Raising a 2-RDM bound without knowing the answer: 10 electrons in 8 orbitals of the anion [CH2-]S with its H3–C–S–H5 dihedral at 90°

The anion CH₃S⁻ (SMILES [CH2-]S), turned about its C–S bond so that the dihedral H3–C–S–H5 is 90° (from 125°). Bond lengths in Å: C–S 1.80; C–H4 1.12; S–H5 1.36. We keep 10 electrons in 8 localized RHF/def2-SVP orbitals, and freeze the other 16. Filled in the mean field: 1 = σ(S–H5), 2 = σ(C–S), 3 = σ(C–H4), 4 = p(S), 5 = sp(C). Empty: 6 = σ*(S–H5), 7 = σ*(C–S), 8 = σ*(C–H4).

H = Σ h_pq E_pq + ½ Σ (pq|rs)(E_pq E_rs − δ_qr E_ps), where E_pq = a_p†a_q + b_p†b_q, and a and b annihilate up and down electrons. Our bounds are for this finite model, defined by these rounded integrals, with h_pq = h_qp, (pq|rs) = (qp|rs) = (rs|pq) and all others zero. Repulsion integrals under 15 were replaced by their mean field. All energies are in millihartree.
h11 = −3396, h22 = −3987, h33 = −3499, h44 = −3061, h55 = −3111, h66 = −2706, h77 = −3205, h88 = −2741, h12 = −136, h13 = −30, h14 = −7, h15 = 80, h16 = −243, h17 = 141, h23 = −153, h25 = −72, h26 = −51, h27 = −119, h28 = −55, h34 = −24, h35 = −94, h36 = 19, h37 = −130, h38 = −367, h45 = −35, h56 = −3, h57 = −116, h58 = −20, h67 = 20, h68 = −65, h78 = 35
(11|11) = 620, (11|22) = 352, (11|33) = 233, (11|44) = 386, (11|55) = 215, (11|66) = 529, (11|77) = 317, (11|88) = 228, (22|22) = 610, (22|33) = 363, (22|44) = 398, (22|55) = 387, (22|66) = 361, (22|77) = 522, (22|88) = 378, (33|33) = 670, (33|44) = 229, (33|55) = 409, (33|66) = 230, (33|77) = 398, (33|88) = 617, (44|44) = 470, (44|55) = 240, (44|66) = 386, (44|77) = 353, (44|88) = 230, (55|55) = 568, (55|66) = 230, (55|77) = 433, (55|88) = 440, (66|66) = 505, (66|77) = 327, (66|88) = 230, (77|77) = 526, (77|88) = 425, (88|88) = 622
(12|12) = 15, (14|14) = 24, (16|16) = 127, (24|24) = 30, (25|25) = 22, (26|26) = 16, (27|27) = 120, (35|35) = 25, (37|37) = 21, (38|38) = 149, (46|46) = 20, (47|47) = 17, (57|57) = 32, (58|58) = 31, (67|67) = 15, (78|78) = 25
(11|12) = 29, (11|16) = −49, (11|25) = −15, (11|26) = 25, (11|27) = −65, (11|37) = 16, (11|56) = −30, (11|57) = 21, (11|67) = −18, (22|15) = −19, (22|16) = 63, (22|17) = −28, (22|23) = 23, (22|37) = 30, (22|38) = 73, (22|57) = 35, (22|58) = −18, (33|17) = −21, (33|23) = 17, (33|27) = 94, (33|28) = 28, (33|36) = −19, (33|56) = 24, (33|57) = −19, (33|58) = 36, (44|16) = 69, (44|27) = −74, (44|37) = 19, (44|38) = 23, (44|56) = −15, (44|57) = 22, (55|16) = 23, (55|17) = −22, (55|25) = 27, (55|27) = 104, (55|35) = 28, (55|38) = 97, (55|56) = 43, (55|78) = −26, (66|12) = 16, (66|16) = −38, (66|27) = −63, (66|37) = 16, (66|38) = 15, (66|56) = −26, (66|57) = 20, (77|16) = 53, (77|17) = −23, (77|23) = 17, (77|27) = 65, (77|37) = 18, (77|38) = 98, (77|56) = 15, (77|57) = 21, (88|17) = −22, (88|27) = 109, (88|28) = 21, (88|36) = −16, (88|56) = 29, (88|58) = 25
(14|46) = 18, (16|27) = −23, (24|47) = −20, (25|57) = 19, (27|38) = 41, (27|56) = 21, (28|78) = 16, (35|38) = 16, (35|58) = 19, (37|78) = 20

We want a good lower bound on the energy E of the lowest singlet, and will compare with a trial state only at the end. The variational 2-RDM (two-electron reduced density matrix) lower bound, or bootstrap, is a semidefinite program. Its unknowns are the one- and two-body moments (expectation values), and it minimizes ⟨H⟩ under conditions that the true state meets. The moments that it finds, the minimizer, need not be those of any state. They can be taken real, and averaged over spin rotations. We start with the sum rules ⟨N⟩ = 10, ⟨E_pq N⟩ = 10⟨E_pq⟩ and ⟨S²⟩ = 0, and with ⟨O†O⟩ ≥ 0 for every O that removes two electrons (the P condition), adds two (Q) or moves one (G). At each step we try further conditions, going on to larger ones, up to a limit, if none gains much. We shortlist them by their results, and from that list keep the cheapest that gains at least nine tenths as much as the best.

For orbital 1, say, α1 = a1†a1, β1 = b1†b1, α1′ = 1 − α1, n1 = E11, m1 = 2 − n1, S1 is its spin, and z1, s1 and d1 project on zero, single and double occupation. Numbers are computed in floating point unless they are called proved. Proved bounds are rounded outwards. Unproved energies and gains can be off by 1 in their last digit, as we round them so that they add up. Working uses the printed numbers, an expectation value given without working uses the unrounded moments, and a 0 may be a small number rounded.

Step 1. P, Q and G give −18600.095. We show a few of the moments, rounded, in units of 10⁻⁴.
moment | meaning | minimizer
n7 | electrons in σ*(C–S) | 240
n6 | electrons in σ*(S–H5) | 225
n8 | electrons in σ*(C–H4) | 214
m3n8 | holes in σ(C–H4) times electrons in σ*(C–H4) | 382
m1n6 | holes in σ(S–H5) times electrons in σ*(S–H5) | 377
m2n7 | holes in σ(C–S) times electrons in σ*(C–S) | 330
S2·S7 | spin correlation of σ(C–S) and σ*(C–S) | −29
S5·S6 | spin correlation of sp(C) and σ*(S–H5) | −11
S3·S8 | spin correlation of σ(C–H4) and σ*(C–H4) | −8
E61² | a pair from σ(S–H5) to σ*(S–H5) | −1879
E83² | a pair from σ(C–H4) to σ*(C–H4) | −1827
E72² | a pair from σ(C–S) to σ*(C–S) | −1612

Erdahl's T1 condition is ⟨O†O + OO†⟩ ≥ 0 for any sum O of products of three annihilators. The three-body terms cancel. T2 is like T1, but for products of a creator followed by two annihilators. The negative eigenvalues of the whole T1 matrix, over spin orbitals, add up to −887 in those units, with most weight on products of the orbitals 126 (7%), 578 (6%), 358 (6%) and 136 (5%). Those of T2 add up to −5413, led by 1†56 (3%), 7†38 (2%), 7†16 (2%) and 5†13 (2%).

To find the numbered tests, we scan thousands of simple inequalities at the minimizer, and pick a few that it breaks, favouring short ones with a large estimated gain.

(1) This tests the amplitude for moving a pair from σ(C–H4) to sp(C) with the T1 operators u = a3b3a8 and v = a5b5a8, writing (u,v) for ⟨u†v + vu†⟩.
(u,u) = ⟨α3β3α8 + α3′β3′α8′⟩ = ⟨½ n8 + z3 − ½ m3n8⟩ = ½(214) + 92 − ½(382) = 8
(v,v) = ⟨α5β5α8 + α5′β5′α8′⟩ = ⟨½ n8 + z5 − ½ m5n8⟩ = ½(214) + 34 − ½(91) = 95.5
(u,v) = ⟨a5†b5†b3a3⟩ = ⟨½ E53²⟩ = ½(88) = 44
For O = 3u − v, (O,O) = 9(8) + 95.5 − 6(44) = −96.5, which is impossible.

(2) An odd number of electrons in σ(C–H4), sp(C) and σ*(C–H4) leaves a net spin. With Y = m3 + m5 − n8 − 1 and T = S3 + S5 + S8, Y + 2Tz is odd, so its square is at least 1, and averaging over rotations gives 3Y² + 4T² ≥ 3.
⟨Y²⟩ = ⟨1 − m3 − m5 + 3 n8 + 2 z3 + 2 z5 + 2 d8 + 2 m3m5 − 2 m3n8 − 2 m5n8⟩ = 10000 − 199 − 86 + 3(214) + 2(92) + 2(34) + 2(99) + 2(45) − 2(382) − 2(91) = 9951
⟨T²⟩ = ⟨¾ s3 + ¾ s5 + ¾ s8 + 2 S3·S5 + 2 S3·S8 + 2 S5·S8⟩ = ¾(15) + ¾(18) + ¾(16) + 2(0) + 2(−8) + 2(−1) = 18.75
⟨3Y² + 4T² − 3⟩ = 3(9951) + 4(18.75) − 30000 = −72, which is impossible.

T2′ extends T2 by letting each of its two squares add its own single annihilators, on any of the same orbitals, to O. Braces limit O to some orbitals. Three sets in braces give the orbitals for each of O's three factors. We can ask that a few orbitals have a positive reduced density matrix, with only the electron numbers and spins that the other orbitals can complete. Its higher moments are new unknowns, shared with any other condition on those orbitals.
A condition's cost is its number of Lagrange multipliers: one for an equation or inequality, and r(r + 1)/2 for each spin block with r rows, which makes 6304 for P, Q and G. Its least eigenvalue is that of its matrix at the current minimizer, in the moments' units, with a row for each distinct product of operators. Its gain is the rise in the bound when we add it and solve again. A density matrix has a row for each allowed state. Higher moments are chosen to make the least eigenvalue as large as possible, even where kept conditions share them.
To search for good orbitals for a type of condition, we estimate the gains of many choices, solve with up to three of the most promising, and list the best. Other candidates may just take the orbitals of a numbered test. In all we solve with 10 conditions, and list 7.
condition | cost | least eigenvalue | gain
(2) alone | 1 | – | 0.034
T1 on {8}{3,5}{3,5} | 11 | −10 | 0.173
T2′ on {6,8} | 81 | −1.8 | 0.001
T1 on {3,5,7,8} | 220 | −13 | 0.411
T2′ on {7,8}†{3}{6,7,8} | 231 | −11 | 0.053
density matrices of {1,6,7}, {3,5,8} and {3,7,8} | 315 | −4.0 | 0.655
density matrices of all pairs | 420 | −0.74 | 0.003
We keep the density matrices of {1,6,7}, {3,5,8} and {3,7,8}, and the bound rises to −18599.440.

Step 2. From here on we mostly pick moments that have changed a lot, or that a test below depends on.
moment | meaning | last minimizer | minimizer
m1n7 | holes in σ(S–H5) times electrons in σ*(C–S) | 187 | 32
m1n8 | holes in σ(S–H5) times electrons in σ*(C–H4) | 26 | 94
n6n7 | electrons in σ*(S–H5) times electrons in σ*(C–S) | 225 | 72
E32 | an electron from σ(C–S) to σ(C–H4) | 28 | 32
E86 | an electron from σ*(S–H5) to σ*(C–H4) | 35 | 38

The negative eigenvalues of T1 add up to −748, led by 138 (11%), 567 (11%), 578 (9%) and 278 (7%). Those of T2 add up to −3725, led by 1†56 (4%), 1†57 (3%), 6†38 (3%) and 7†16 (2%).

(3) This tests the amplitude for moving an electron from σ*(S–H5) to σ*(C–H4) with the T1 operators u = a1a3a8 and v = a1a3a6.
(u,u) = ⟨α1α3α8 + α1′α3′α8′⟩ = ⟨½ n8 + ¼ m1m3 − ¼ m1n8 − ¼ m3n8 + ⅓ S1·S3 + ⅓ S1·S8 + ⅓ S3·S8⟩ = ½(217) + ¼(4) − ¼(94) − ¼(365) + ⅓(0) + ⅓(−1) + ⅓(−12) ≈ −9.6, which is already impossible
(v,v) = ⟨α1α3α6 + α1′α3′α6′⟩ = ⟨½ n6 + ¼ m1m3 − ¼ m1n6 − ¼ m3n6 + ⅓ S1·S3 + ⅓ S1·S6 + ⅓ S3·S6⟩ = ½(225) + ¼(4) − ¼(376) − ¼(63) + ⅓(0) + ⅓(−4) + ⅓(0) ≈ 2.4
(u,v) = ⟨a8†a6 − a8†a6α1′ − a8†a6α3′⟩ = ⟨½ E86 − ⅙ E86m1 − ⅙ E86m3 − ⅙ E81E16 − ⅙ E83E36⟩ = ½(38) − ⅙(11) − ⅙(19) − ⅙(8) − ⅙(6) ≈ 11.7
For O = 2u − v, (O,O) = 4(−9.6) + 2.4 − 4(11.7) ≈ −83, which is impossible.

(4) An odd number of electrons in σ(S–H5), σ(C–H4) and σ*(C–H4) leaves a net spin. With Y = m1 + m3 − n8 − 1 and T = S1 + S3 + S8, Y + 2Tz is odd, so 3Y² + 4T² ≥ 3.
⟨Y²⟩ = ⟨1 − m1 − m3 + 3 n8 + 2 z1 + 2 z3 + 2 d8 + 2 m1m3 − 2 m1n8 − 2 m3n8⟩ = 10000 − 193 − 196 + 3(217) + 2(91) + 2(88) + 2(97) + 2(4) − 2(94) − 2(365) = 9904
⟨T²⟩ = ⟨¾ s1 + ¾ s3 + ¾ s8 + 2 S1·S3 + 2 S1·S8 + 2 S3·S8⟩ = ¾(11) + ¾(20) + ¾(23) + 2(0) + 2(−1) + 2(−12) = 14.5
⟨3Y² + 4T² − 3⟩ = 3(9904) + 4(14.5) − 30000 = −230, which is impossible.

Doublet or quartet limits O to that spin. A triangle inequality says that the probabilities of an occupation pattern on three spin orbitals and of its opposite have a nonnegative sum.
We solve with 18 conditions, and list 12. From a long list like this one we also drop some at random, but never the best of all.
condition | cost | least eigenvalue | gain
T1 on {1}{3}{6,8} | 13 | −17 | 0.146
(4) for every choice of orbitals | 56 | – | 0.039
density matrix of {1,3,8} | 105 | −0.61 | 0.039
T1 on {1,3,6,8} | 220 | −17 | 0.150
quartet T2 on {1,2,3,7}†{1,5,7}{2,5,7} | 300 | −14 | 0.154
density matrices of all pairs | 420 | −0.20 | 0.001
density matrices of {1,2,7}, {1,5,6}, {2,5,7} and {3,6,8} | 420 | −1.3 | 0.348
T2′ on {3,6,8} | 606 | −15 | 0.101
T1 on {1,3,5,6,8} | 875 | −18 | 0.202
all triangle inequalities | 1120 | −9.8 | 0.045
density matrices of {1,2,5,6} and {1,3,6,8} | 1804 | −0.83 | 0.456
T2 on {1,2,3,5,8}†{7,8}{2,5,8} | 1865 | −16 | 0.153
We keep the density matrices of {1,2,5,6} and {1,3,6,8}, and the bound rises to −18598.984.

Step 3.
moment | meaning | last minimizer | minimizer
n8 | electrons in σ*(C–H4) | 217 | 211
m1n8 | holes in σ(S–H5) times electrons in σ*(C–H4) | 94 | 9
m3m5 | holes in σ(C–H4) times holes in sp(C) | 30 | 27
n6n8 | electrons in σ*(S–H5) times electrons in σ*(C–H4) | 151 | 35
E64² | a pair from p(S) to σ*(S–H5) | −406 | −425

The negative eigenvalues of T1 add up to −353, led by 578 (16%), 358 (8%), 378 (8%) and 278 (6%). Those of T2 add up to −2066, led by 3†57 (3%), 2†57 (3%), 7†16 (3%) and 8†78 (2%).

(5) This tests the amplitude for moving an electron from σ*(S–H5) to σ*(C–H4) with the T1 operators u = a3a5a8, v = a2a5a8 and w = a3a5a6.
(u,u) = ⟨α3α5α8 + α3′α5′α8′⟩ = ⟨½ n8 + ¼ m3m5 − ¼ m3n8 − ¼ m5n8 + ⅓ S3·S5 + ⅓ S3·S8 + ⅓ S5·S8⟩ = ½(211) + ¼(27) − ¼(362) − ¼(69) + ⅓(−1) + ⅓(−12) + ⅓(0) ≈ 0.2
(v,v) = ⟨α2α5α8 + α2′α5′α8′⟩ = ⟨½ n8 + ¼ m2m5 − ¼ m2n8 − ¼ m5n8 + ⅓ S2·S5 + ⅓ S2·S8 + ⅓ S5·S8⟩ = ½(211) + ¼(48) − ¼(56) − ¼(69) + ⅓(−1) + ⅓(−2) + ⅓(0) ≈ 85
(w,w) = ⟨α3α5α6 + α3′α5′α6′⟩ = ⟨½ n6 + ¼ m3m5 − ¼ m3n6 − ¼ m5n6 + ⅓ S3·S5 + ⅓ S3·S6 + ⅓ S5·S6⟩ = ½(227) + ¼(27) − ¼(29) − ¼(45) + ⅓(−1) + ⅓(0) + ⅓(−15) ≈ 96
(u,v) = ⟨−a3†a2α5′ + a3†a2α8⟩ = ⟨−⅙ E32m5 + ⅙ E32n8 − ⅙ E35E52 − ⅙ E82E38⟩ = −⅙(−3) + ⅙(27) − ⅙(−6) − ⅙(−12) = 8
(u,w) = ⟨a8†a6 − a8†a6α3′ − a8†a6α5′⟩ = ⟨½ E86 − ⅙ E86m3 − ⅙ E86m5 − ⅙ E83E36 − ⅙ E85E56⟩ = ½(32) − ⅙(22) − ⅙(2) − ⅙(9) − ⅙(1) ≈ 10.3
(v,w) = ⟨a2†a8†a6a3⟩ = ⟨⅙ E23E86 − ⅙ E83E26⟩ = ⅙(11) − ⅙(−4) = 2.5
For O = 14u − v − w, (O,O) = 196(0.2) + 85 + 96 − 28(8) − 28(10.3) + 2(2.5) ≈ −287, which is impossible.

Three-positivity is ⟨O†O⟩ ≥ 0 for every O with terms of degree one and three, with the three-body moments as new unknowns.
We solve with 10 conditions, and list 7.
condition | cost | least eigenvalue | gain
(5) alone | 1 | – | 0.027
(5) with any coefficients | 6 | −1.7 | 0.027
density matrices of all pairs | 420 | −0.02 | 0.000
quartet T2 on {2,3,5,7,8}†{5,7,8}{2,3,7,8} | 1035 | −14 | 0.252
three-positivity on {2,3,7} | 1094 | −2.9 | 0.032
all triangle inequalities | 1120 | 0.14 | 0.000
T1 on {2,3,5,6,7,8} | 2695 | −15 | 0.518
The last addition has cut the gain of all triangle inequalities from 0.045 to 0.000. We keep T1 on {2,3,5,6,7,8}, and the bound rises to −18598.466.

Step 4.
moment | meaning | last minimizer | minimizer
m2m5 | holes in σ(C–S) times holes in sp(C) | 48 | 30
m3m5 | holes in σ(C–H4) times holes in sp(C) | 27 | 11
m5n8 | holes in sp(C) times electrons in σ*(C–H4) | 69 | 40
E74² | a pair from p(S) to σ*(C–S) | −365 | −406
E71E62 | electrons from σ(S–H5) to σ*(C–S) and from σ(C–S) to σ*(S–H5) | −311 | −298

The negative eigenvalues of T1 add up to −125, led by 278 (11%), 578 (11%), 378 (8%) and 277 (7%). Those of T2 add up to −1199, led by 7†16 (3%), 5†46 (2%), 2†46 (2%) and 5†47 (2%).

We solve with 17 conditions, and list 12.
condition | cost | least eigenvalue | gain
density matrices of {1,2,7}, {1,4,5}, {2,4,7} and {4,6,8} | 420 | −0.31 | 0.052
T2′ on {1,2,7} | 606 | −1.6 | 0.006
density matrix of {1,4,6,7} | 902 | −0.14 | 0.134
quartet T2 on {2,3,5,7,8}†{5,7,8}{2,3,7,8} | 1035 | −1.5 | 0.016
quartet T2 on {1,2,4,5,6,7} | 4095 | −4.9 | 0.129
T2′ on {1,2,4,5,6,7,8}†{6}{1,2,4,5,7} | 4200 | −2.6 | 0.007
T1 on {1,2,3,4,5,6,7} | 6958 | −6.0 | 0.139
T2 on {1,2,6,7}†{1,2,6}{1,2,3,4,5,6,7} | 10608 | −4.5 | 0.078
quartet T2 on {1,2,3,4,5,6,7}†{1,3,5,6,7,8}{2,3,5,6,7,8} | 10878 | −7.4 | 0.261
quartet T2 on {1,2,3,5,6,7}†{1,3,4,5,6,7,8}{2,3,4,5,6,7,8} | 14196 | −7.4 | 0.273
all of T1 | 15792 | −6.8 | 0.349
T2′ on {1,4,5,6,7}†{1,2,4,6,7}{1,2,5,6,7} | 19503 | −9.5 | 0.166
We keep all of T1, and the bound rises to −18598.117.

Step 5.
moment | meaning | last minimizer | minimizer
m4 | holes in p(S) | 18 | 14
m4n6 | holes in p(S) times electrons in σ*(S–H5) | 34 | 22
n6n7 | electrons in σ*(S–H5) times electrons in σ*(C–S) | 65 | 50
E42² | a pair from σ(C–S) to p(S) | 40 | 31
E76² | a pair from σ*(S–H5) to σ*(C–S) | 31 | 25

The negative eigenvalues of T2 add up to −522, led by 3†38 (3%), 8†38 (2%), 2†27 (2%) and 7†27 (2%).

condition | cost | least eigenvalue | gain
all triangle inequalities | 1120 | −0.28 | 0.001
T2′ on {2,3,5,7,8} | 10455 | −11 | 0.126
quartet T2 on {1,2,3,5,6,7}†{1,3,4,5,6,7,8}{2,3,4,5,6,7,8} | 14196 | −3.7 | 0.166
quartet T2 | 25200 | −4.2 | 0.256
T2′ on {2,3,5,6,7,8} | 30201 | −14 | 0.337
We keep T2′ on {2,3,5,6,7,8}, and the bound rises to −18597.780.

Step 6.
moment | meaning | last minimizer | minimizer
m2n8 | holes in σ(C–S) times electrons in σ*(C–H4) | 45 | 24
m3n7 | holes in σ(C–H4) times electrons in σ*(C–S) | 52 | 30
n7n8 | electrons in σ*(C–S) times electrons in σ*(C–H4) | 51 | 25
E61E72 | electrons from σ(S–H5) to σ*(S–H5) and from σ(C–S) to σ*(C–S) | 488 | 509
E83E27 | electrons from σ(C–H4) to σ*(C–H4) and from σ*(C–S) to σ(C–S) | 134 | 131

The whole T1 matrix has hardly any negative part. The negative eigenvalues of T2 add up to −243, led by 4†15 (3%), 2†16 (3%), 1†16 (3%) and 2†27 (3%).

We solve with 5 conditions, and list 3.
condition | cost | least eigenvalue | gain
three-positivity on {1,4,6,7} | 5732 | −1.0 | 0.036
T1 on {1,2,3,4,5,6,7} | 6958 | 0.07 | 0.000
T2′ on {1,2,4,6,7}†{1,2,4,6}{1,5,6,7} | 13773 | −3.2 | 0.037
We keep three-positivity on {1,4,6,7}, and the bound rises to −18597.744.

We stop here, as the conditions' gains have become small next to their total so far.

How much is still missing? The bound has risen by 2.351, while the sum of T2's negative eigenvalues, in units of 10⁻⁴, has gone from −5413 to −205. But that sum can't see what T2 itself misses, so a small one doesn't mean a small gap. To know, we need an upper bound.
A configuration lists the number of electrons in each orbital. The upper bound comes from a trial state, here the lowest singlet eigenvector, at −18597.265. Its main configurations, with their weights rounded down, are 22222000 97.0%, 02222200 0.85%, 22022002 0.79%, 20222020 0.60%, 21122011 0.14%, 22220020 0.11%. So the gap was 2.830 and is now 0.479, with 83% of it closed.

These six additions cost 56539. Leaving out each addition in turn would lose 0.002, 0.054, 0.000, 0.126, 0.331 and 0.036. So T1 on {2,3,5,6,7,8} could now be dropped. For comparison, P, Q and G would leave 1.090 with all of T1 at a cost of 15792, or 0.059 with all of T2′ at a cost of 164856.

For the conditions that we kept, the Lagrange multipliers write H as a constant plus terms with nonnegative expectation values (a sum-of-squares certificate, too long to print). Rounding them and the trial state, checking in exact arithmetic and rounding the result outwards proves −18597.745 ≤ E ≤ −18597.265.
Evaluating the certificate in the trial state shows where the remaining gap is, rounded so as to add up: 0.005 in P, 0.049 in Q, 0.187 in G, 0.004 in the density matrices of {1,6,7}, {3,5,8} and {3,7,8}, 0.026 in the density matrices of {1,2,5,6} and {1,3,6,8}, 0.067 in all of T1, 0.128 in T2′ on {2,3,5,6,7,8} and 0.013 in three-positivity on {1,4,6,7}. The other condition has under 0.001.